A one-dimensional cluster A₂BC with contact forces

The real line holds two bosons A of mass 2, one particle B of mass 1 and one particle C of mass 1. H = Σpᵢ²/2mᵢ + Σgᵢⱼδ(xᵢ − xⱼ) over six pairs (ħ = 1), where g(AA) = −2, g(AB) = −1, g(AC) = −3 and g(BC) = 1. Is A₂BC stable, and where is the bottom E of its spectrum?

Decimal bounds, including those on the margin of stability, are rounded outwards (lower ones down, upper ones up). Percentages come from the printed bounds.

A pair of reduced mass μ has the cusp exp(−κ|x|), with κ = −μg: κ(AA) = 2 × 1 = 2, κ(AB) = 1 × 2/3 = 2/3, κ(AC) = 3 × 2/3 = 2 and κ(BC) = −1 × 1/2 = −1/2. So A₂ is bound at −½ × 2 × 2 = −2, AB is bound at −½ × 2/3 × 1 = −1/3 and AC is bound at −½ × 2 × 3 = −3.

Hall–Post: the internal kinetic energy is the sum of the pairs' relative ones with weights (mᵢ + mⱼ)/6, and each weight divides that pair's energy. Dropping the BC repulsion leaves E ≥ −2/(2/3) − 2 × (1/3)/(1/2) − 2 × 3/(1/2) = −49/3 ≥ −16.3334.

Barta: E is at least the least Hψ/ψ of any positive ψ. The product ψ of the six cusps cancels every δ, and decays in each gap at the rate a = Σκ of the pairs spanning it. With vᵢ = −∂ᵢ ln ψ/mᵢ, the six orderings up to reflection have
ordering | a | v | Hψ/ψ = −Σ½mv² | probability
AABC | 14/3, 16/3, 7/2 | −7/3, −1/3, 11/6, 7/2 | −49/9 − 1/9 − 121/72 − 49/8 = −481/36 | 125/2498
AACB | 14/3, 16/3, 5/6 | −7/3, −1/3, 9/2, 5/6 | −49/9 − 1/9 − 81/8 − 25/72 = −577/36 | 525/2498
ABAC | 14/3, 25/6, 7/2 | −7/3, 1/2, 1/3, 7/2 | −49/9 − 1/8 − 1/9 − 49/8 = −425/36 | 80/1249
ABCA | 14/3, 25/6, 14/3 | −7/3, 1/2, −1/2, 7/3 | −49/9 − 1/8 − 1/8 − 49/9 = −401/36 | 60/1249
ACAB | 14/3, 25/6, 5/6 | −7/3, 1/2, 5/3, 5/6 | −49/9 − 1/8 − 25/9 − 25/72 = −313/36 | 336/1249
BAAC | 5/6, 25/6, 7/2 | −5/6, −5/3, 1/3, 7/2 | −25/72 − 25/9 − 1/9 − 49/8 = −337/36 | 448/1249
The least value, in AACB, proves E ≥ −577/36 ≥ −16.0278. The probabilities go as 1/Πa, and averaging gives E ≤ −55081/4996 ≤ −11.0250.

The v need not be a gradient. Squaring ∂ᵢ + mᵢvᵢ proves E ≥ −max Σ½mv² whenever the separation speeds of two neighbours, before and after their exchange, add up to at least −2g: 4 for AA, 2 for AB, 6 for AC and −2 for BC. The optimum rounds to this, with v reversed and negated in mirror images.
ordering | v | Σ½mv²
AABC | −2.23, −0.23, 1.92, 2.98 | 11.3092
AACB | −2.08, −0.08, 3.68, 0.62 | 11.2962
ABAC | −2.23, 0.42, 0.27, 3.52 | 11.3292
ABCA | −2.38, 0.57, −0.43, 2.32 | 11.3017
ACAB | −2.54, −0.18, 2.06, 1.11 | 11.32745
BAAC | −1.06, −1.71, 0.29, 3.93 | 11.29245
In BAAC, for instance, BA has −0.65 + 2.65 = 2 with ABAC, AA has 2 × 2 = 4 and AC has 3.64 + 2.36 = 6 with BACA. Hence E ≥ −11.3292.

For an upper bound, let the rate in a gap depend freely on the two groups that it separates: a = 4.6 for A–ABC, 0.93 for B–A₂C, 3.7 for C–A₂B, 4.8 for A₂–BC and 4.5 for AB–AC.
ordering | probability, rounded to sum to 1 | v | Σ½mv² | contacts Σga
AABC | 0.0609 | −2.3, −0.1, 1.1, 3.7 | 12.75 | −9.2 − 4.8 + 3.7 = −10.3
AACB | 0.2423 | −2.3, −0.1, 3.87, 0.93 | 13.22 | −9.2 − 14.4 + 0.93 = −22.67
ABAC | 0.0649 | −2.3, 0.1, 0.4, 3.7 | 12.30 | −4.6 − 4.5 − 11.1 = −20.2
ABCA | 0.0522 | −2.3, 0.1, −0.1, 2.3 | 10.59 | −4.6 + 4.5 − 13.8 = −13.9
ACAB | 0.2584 | −2.3, 0.1, 1.785, 0.93 | 8.914 | −13.8 − 13.5 − 0.93 = −28.23
BAAC | 0.3213 | −0.93, −1.785, 0.4, 3.7 | 10.62 | −0.93 − 9 − 11.1 = −21.03
The unrounded entries give E ≤ −11.1604, and sums of 3, 8 and 24 such functions, with identical particles told apart and then symmetrized, give −11.1810, −11.2038 and −11.2141 (1.2 s).

Against E ≤ −11.2141, relative gaps are 46% for Hall–Post, 43% for Barta and 0.82% for the unrounded v, whose bound is −11.3058 (20 ms). Dropping the BC repulsion lowers that to −12.094. Uncertified, the optimum's multipliers (and the trial state) give probability 0.300 (0.308) to BAAC, 0.283 (0.257) to AACB and 0.232 (0.254) to ACAB, the trial state's three likeliest orderings, while ⟨δ⟩ is 2.79 (2.83) for AA, 0.87 (0.85) for AB, 2.65 (2.62) for AC and 0.58 (0.64) for BC.

The same bound on the fragments gives thresholds of at least −10.7621 for B + A₂C, −10/3 for AB + AC, at least −3.2034 for C + A₂B, at least −3.0434 for A + ABC and −2 for A₂ + BC. So A₂BC is stable, by at least 0.4520, or about 4.0% of |E|.